7 repelling beads joined by 10 springs

Classical beads a to g move in three dimensions. Each of the springs ab, ad, ae, af, bc, bf, cd, cg, de, df has the energy r²/2, and each of the 21 pairs of beads adds 1/r², r being their distance. Springs can cross. Enclose the lowest energy E₀.

Bounds are rounded outwards (lower ones down, upper ones up), the best c down, and energies in other dimensions up. Gaps come from the printed bounds.

For any w > 0, 1/r² ≥ m(w) − wr²/2 with m = √(2w), and equality at w = 2/r⁴. Giving each pair a weight w leaves Σ m(w) plus a quadratic form in the positions, with the matrix Ω = L − L(w), where L is the springs' graph Laplacian and L(w) that of the weights. So Ω ⪰ 0 proves E₀ ≥ Σ m(w).

Equal weights. The degrees are 4, 3, 3, 4, 2, 3, 1, and det(λ − L) = λ(λ⁶ − 20λ⁵ + 158λ⁴ − 624λ³ + 1277λ² − 1246λ + 427). Its lowest nonzero root, 0.7066, must cover the eigenvalue 7w of L(w), so w = 0.1009 (rounded down) and E₀ ≥ 9.43.

Paths. There are 10, 8, 3 pairs at graph distances D = 1, 2, 3. Try w = c/D⁴. By Cauchy–Schwarz a pair's r² is at most D times the sum of r² along a shortest path, so it loads each spring there by c/D³, shared equally among such paths. The eight heaviest loads, divided by c, are
cd: 1 + (10/3)/8 + 2/27 = 1.4907
cg: 1 + 2/8 + 3/27 = 1.3611
bc: 1 + (7/3)/8 + 1/27 = 1.3287
ab: 1 + (11/6)/8 + (1/2)/27 = 1.2477
de: 1 + (3/2)/8 + 1/27 = 1.2245
ae: 1 + (3/2)/8 = 1.1875
df: 1 + (4/3)/8 + (1/2)/27 = 1.1852
ad bf: 1 + (5/6)/8 + (1/2)/27 = 1.1227
Loads up to 1 keep Ω ⪰ 0, so c ≈ 0.6708. The unrounded c gives m ≈ 1.1583, 0.2896, 0.1287 and E₀ ≥ 14.28. Testing Ω directly allows c = 0.7658, for 15.26.

Free weights. E is convex in the Gram matrix of the beads, so its minimum in 6 dimensions is easy to find, and its unrounded distances give the best w, here rounded down.
pairs | D | r | w | m
ab | 1 | 1.308 | 0.684 | 1.1696
ad | 1 | 1.195 | 0.979 | 1.3993
ae | 1 | 1.258 | 0.798 | 1.2633
af | 1 | 1.185 | 1.01 | 1.4213
bc | 1 | 1.344 | 0.612 | 1.1063
bf | 1 | 1.232 | 0.867 | 1.3168
cd | 1 | 1.399 | 0.521 | 1.0208
cg | 1 | 1.298 | 0.704 | 1.1866
de | 1 | 1.276 | 0.753 | 1.2272
df | 1 | 1.300 | 0.7 | 1.1832
ac | 2 | 2.029 | 0.117 | 0.4837
bd | 2 | 1.583 | 0.318 | 0.7975
be | 2 | 2.392 | 0.0611 | 0.3496
bg | 2 | 2.496 | 0.0514 | 0.3206
ce | 2 | 2.511 | 0.0503 | 0.3172
cf | 2 | 1.940 | 0.141 | 0.5310
dg | 2 | 2.592 | 0.0443 | 0.2977
ef | 2 | 2.045 | 0.114 | 0.4775
ag | 3 | 3.310 | 0.0166 | 0.1822
eg | 3 | 3.657 | 0.0111 | 0.1490
fg | 3 | 3.177 | 0.0196 | 0.1980
Ω has the diagonal 0.395, 0.407, 0.855, 0.685, 0.213, 0.148, 0.153, and exact elimination finds only the positive pivots 0.395, 0.154, 0.257, 0.05, 0.002, 0.0009. So E₀ ≥ 16.398. Weights of 14 digits (<0.01 s) give 16.411506, and with the best of 150 descents in 3D,
16.411506 ≤ E₀ ≤ 16.411507.

Relative to the upper bound, the gap is 43% with equal weights, 13% with paths, 7.0% with the best c and under 0.0001% with free weights. The relaxed optimum spans 3 dimensions (numerically), with Σx² = 9.37, 2.76, 0.781 along its principal axes. The best energies found in 1D (21.6330) and in 2D (16.8629) obey the same bound.